Building Bazley's bound for ¹Σ⁺, ³Σ⁺ and ³Π in BH₃⁶⁺ (line, R = 1.25 bohr)

Two electrons move in the continuum around fixed nuclei: H(1), B, H(2) and H(3) lie on a line in that order, with spacing R, where R = 1.25. In atomic units Ĥ = h₁ + h₂ + 1/r₁₂, with h = −∇²/2 − 1/r_H(1) − 5/r_B − 1/r_H(2) − 1/r_H(3). Energies omit the nuclear repulsion, 1/1.25 + 2·5/1.25 + 1/2.5 + 5/2.5 + 1/3.75 ≈ 11.467. The point group is C∞v, of whose rotations about the z axis only multiples of 45° are used to sort the states. In each of the sectors ¹Σ⁺ (totally symmetric), ³Σ⁺ and ³Π (transforming like x), the levels are E₀ ≤ E₁ ≤ …, with each multiplet counted once. Which configurations carry the lower bound on E₀?

Bounds are rounded outwards (lower ones down, upper ones up). Gaps and percentages come from the printed numbers.

The states of h below −1.55 are counted by the eigenvalues above 1 of its Birman–Schwinger kernel. Expanding that in 2024 Sturmians, with a bound on the rest, shows that eigenvalue number 31 is at most 0.978, so there are only 30: 10×σ + 6×π + 3×δ + φ. Gaussian orbitals |i⟩ approximate those, and 7×σ + 3×π + δ more, marked °, allow for correlation. Bounds on their residuals prove h ≥ Σ eᵢ|i⟩⟨i| − 1.55(1 − P), where P projects on all 45. These are the main ones used below, with their radius about the centre of charge, their mean inverse distance from each kind of centre (which shows where they sit) and their e:

orbital | √⟨r²⟩ | ⟨1/r_H(1)⟩ | ⟨1/r_B⟩ | ⟨1/r_H(2)⟩ | ⟨1/r_H(3)⟩ | e
1σ | 0.466 | 0.80 | 5.00 | 0.80 | 0.40 | −14.511
2σ | 1.02 | 0.70 | 1.21 | 1.34 | 0.54 | −5.541
3σ | 1.35 | 1.17 | 1.29 | 0.65 | 0.36 | −5.119
1π | 1.06 | 0.69 | 1.32 | 0.72 | 0.39 | −4.906
4σ | 1.7 | 0.49 | 0.77 | 1.02 | 0.96 | −3.624
5σ | 1.9 | 0.87 | 0.72 | 0.66 | 0.54 | −3.113
2π | 1.7 | 0.56 | 0.68 | 0.72 | 0.49 | −3.022
6σ | 2.4 | 0.67 | 0.70 | 0.46 | 0.34 | −2.636
3π | 2.2 | 0.53 | 0.68 | 0.46 | 0.33 | −2.616
7σ | 2.4 | 0.40 | 0.57 | 0.59 | 0.80 | −2.282
10σ | 3.9 | 0.44 | 0.42 | 0.31 | 0.29 | −1.608
6π | 3.8 | 0.36 | 0.41 | 0.31 | 0.24 | −1.592
11σ° | 2.1 | 1.69 | 0.86 | 0.69 | 0.40 | −1.172
12σ° | 2.0 | 0.99 | 0.88 | 0.65 | 0.48 | −1.019
7π° | 2.2 | 0.63 | 0.97 | 0.54 | 0.35 | −0.709
13σ° | 2.4 | 0.98 | 1.00 | 0.62 | 0.32 | −0.633
8π° | 1.7 | 0.65 | 1.31 | 0.77 | 0.40 | −0.231
9π° | 0.84 | 0.78 | 3.20 | 0.80 | 0.40 | 2.599
17σ° | 0.74 | 0.85 | 7.69 | 0.77 | 0.40 | 8.928

Without repulsion a configuration has its bare energy, the sum of its e. A state with an electron outside P is only known to lie above −14.511 − 1.55 = −16.061, a ceiling on every bound from these orbitals. Bazley's projection restores part of the repulsion: by Cauchy–Schwarz, 1/r₁₂ is at least the operator that is (Q r₁₂ Q)⁻¹ on a set Q of configurations and 0 elsewhere, so that replacement lowers every level. A bound is set either by an eigenvalue of the matrix inside Q or by something left outside. Q starts from the lowest configuration. Each later step adds the lowest one outside if that holds the bound down, and otherwise the one that gains most at that step. The first few give a certificate: with their bare energies D on a diagonal and a rounded matrix M ≥ Q r₁₂ Q, completing squares in D + M⁻¹ − x leaves as many negative ones as there are eigenvalues below x. That is done with the exact M⁻¹ and shown rounded, without terms under 0.0005, and rounding M and x can leave it a little below the table's row for the same configurations. The conclusions use each table's last row, and not these short certificates.

¹Σ⁺ has 17·18/2 (σ⊗σ) + 9·10/2 (π⊗π) + 4·5/2 (δ⊗δ) + 1·2/2 (φ⊗φ) = 209 configurations. From above, 128 correlated Gaussians give −26.0331, which leaves 2.9889 to recover from bare (1σ)².

added to Q | its bare energy | bound set by | E₀ ≥ | recovered
(1σ)² | −14.511 − 14.511 = −29.022 | Q's matrix | −26.736 | 76.5%
1σ 3σ | −14.511 − 5.119 = −19.630 | Q's matrix | −26.675 | 78.5%
1σ 17σ° | −14.511 + 8.928 = −5.583 | Q's matrix | −26.616 | 80.5%
1σ 6σ | −14.511 − 2.636 = −17.147 | Q's matrix | −26.594 | 81.2%
1σ 13σ° | −14.511 − 0.633 = −15.144 | Q's matrix | −26.568 | 82.1%
1σ 10σ | −14.511 − 1.608 = −16.119 | Q's matrix | −26.543 | 82.9%
1σ 11σ° | −14.511 − 1.172 = −15.683 | Q's matrix | −26.516 | 83.8%
all 209 |  | Q's matrix | −26.260 | 92.4%

For the first three, with x = −26.62:

rows of M | rows of M⁻¹, to four decimals | diagonal of D + M⁻¹ − x
0.438  −0.121  −0.071 | 2.4181  0.2762  0.3622 | 0.0161
−0.121  1.159  −0.076 | 0.2762  0.9025  0.1658 | 7.8925
−0.071  −0.076  0.532 | 0.3622  0.1658  1.9517 | 22.9887

The quadratic form is about 22.989(v₃ + 0.016v₁ + 0.007v₂)² + 7.891(v₂ + 0.035v₁)² + 0.0009v₁². Outside Q nothing is below 1σ 2σ at −20.052, so E₀ ≥ −26.62, against the table's −26.616.

³Σ⁺ has 17·16/2 (σ⊗σ) + 9·8/2 (π⊗π) + 4·3/2 (δ⊗δ) = 178 configurations. From above, 256 correlated Gaussians give −19.0264, which leaves 1.0256 to recover from bare 1σ 2σ.

added to Q | its bare energy | bound set by | E₀ ≥ | recovered
1σ 2σ | −14.511 − 5.541 = −20.052 | 1σ 3σ | −19.630 | 41.1%
1σ 3σ | −14.511 − 5.119 = −19.630 | Q's matrix | −19.152 | 87.8%
1σ 5σ | −14.511 − 3.113 = −17.624 | Q's matrix | −19.134 | 89.5%
1σ 4σ | −14.511 − 3.624 = −18.135 | Q's matrix | −19.120 | 90.9%
1σ 7σ | −14.511 − 2.282 = −16.793 | Q's matrix | −19.113 | 91.6%
1σ 12σ° | −14.511 − 1.019 = −15.530 | Q's matrix | −19.106 | 92.2%
2σ 3σ | −5.541 − 5.119 = −10.660 | Q's matrix | −19.100 | 92.8%
all 178 |  | Q's matrix | −19.045 | 98.2%

For the first three, with x = −19.135:

rows of M | rows of M⁻¹, to four decimals | diagonal of D + M⁻¹ − x
1.107  −0.063  −0.237 | 0.9321  0.0499  0.1211 | 0.0151
−0.063  1.183  −0.003 | 0.0499  0.8480  0.0079 | 0.3530
−0.237  −0.003  1.826 | 0.1211  0.0079  0.5634 | 2.0744

The quadratic form is about 2.074(v₃ + 0.058v₁ + 0.004v₂)² + 0.353(v₂ + 0.140v₁)² + 0.0011v₁². Outside Q nothing is below 1σ 4σ at −18.135, so E₀ ≥ −19.135, against the table's −19.134.

³Π has 17·9 (σ⊗π) + 9·4 (π⊗δ) + 4·1 (δ⊗φ) = 193 configurations. From above, 256 correlated Gaussians give −18.2879, which leaves 1.1291 to recover from bare 1σ 1π.

added to Q | its bare energy | bound set by | E₀ ≥ | recovered
1σ 1π | −14.511 − 4.906 = −19.417 | Q's matrix | −18.435 | 87.0%
1σ 3π | −14.511 − 2.616 = −17.127 | Q's matrix | −18.404 | 89.7%
1σ 7π° | −14.511 − 0.709 = −15.220 | Q's matrix | −18.395 | 90.5%
1σ 6π | −14.511 − 1.592 = −16.103 | Q's matrix | −18.382 | 91.7%
1σ 9π° | −14.511 + 2.599 = −11.912 | Q's matrix | −18.373 | 92.5%
3σ 1π | −5.119 − 4.906 = −10.025 | Q's matrix | −18.366 | 93.1%
1σ 8π° | −14.511 − 0.231 = −14.742 | Q's matrix | −18.362 | 93.4%
all 193 |  | Q's matrix | −18.310 | 98.0%

For the first three, with x = −18.397:

rows of M | rows of M⁻¹, to four decimals | diagonal of D + M⁻¹ − x
1.019  −0.297  −0.111 | 1.0369  0.1587  0.0852 | 0.0169
−0.297  2.069  −0.239 | 0.1587  0.5152  0.0784 | 1.7852
−0.111  −0.239  1.795 | 0.0852  0.0784  0.5728 | 3.7498

The quadratic form is about 3.750(v₃ + 0.023v₁ + 0.021v₂)² + 1.784(v₂ + 0.088v₁)² + 0.0012v₁². Outside Q nothing is below 1σ 2π at −17.533, so E₀ ≥ −18.397, against the table's −18.395.

Taking out of the full Q every configuration with an orbital of one symmetry lowers the bounds by:

orbitals | ¹Σ⁺ | ³Σ⁺ | ³Π
σ | 2.762 (to bare (1σ)²) | 1.007 (to bare 1σ 2σ) | 1.107 (to bare 1σ 1π)
π | 0.082 | 0.010 | 1.107 (to bare 1σ 1π)
δ | 0.001 | under 0.001 | 0.012
φ | under 0.001 | unused | under 0.001

The full bounds took 35 s. In the vector that attains each (uncertified), the slack comes from the projected repulsion and from replacing h by e. Those two parts reach from the unrounded bound up to that vector's own true energy, and so need not add up to the gap to the Gaussians' upper bound. That gap is also given relative to the ionization energy (the ion's ground energy, from a separate trial function, less this level's upper bound: −14.501 + 26.033 = 11.532 for ¹Σ⁺, −14.501 + 19.026 = 4.525 for ³Σ⁺, −14.501 + 18.287 = 3.786 for ³Π).

sector | leading weights | true − projected repulsion | ⟨h₁ + h₂⟩ − bare | gap
¹Σ⁺ | (1σ)² 0.992, 1σ 3σ 0.0036 | 2.8837 − 2.6677 = 0.2160 | 0.0257 | 0.2269 (2.0%)
³Σ⁺ | 1σ 2σ 0.952, 1σ 3σ 0.026, 1σ 4σ 0.011 | 0.9488 − 0.9430 = 0.0058 | 0.0134 | 0.0186 (0.41%)
³Π | 1σ 1π 0.977, 1σ 3π 0.016, 1σ 2π 0.0022 | 1.0558 − 1.0461 = 0.0097 | 0.0138 | 0.0221 (0.58%)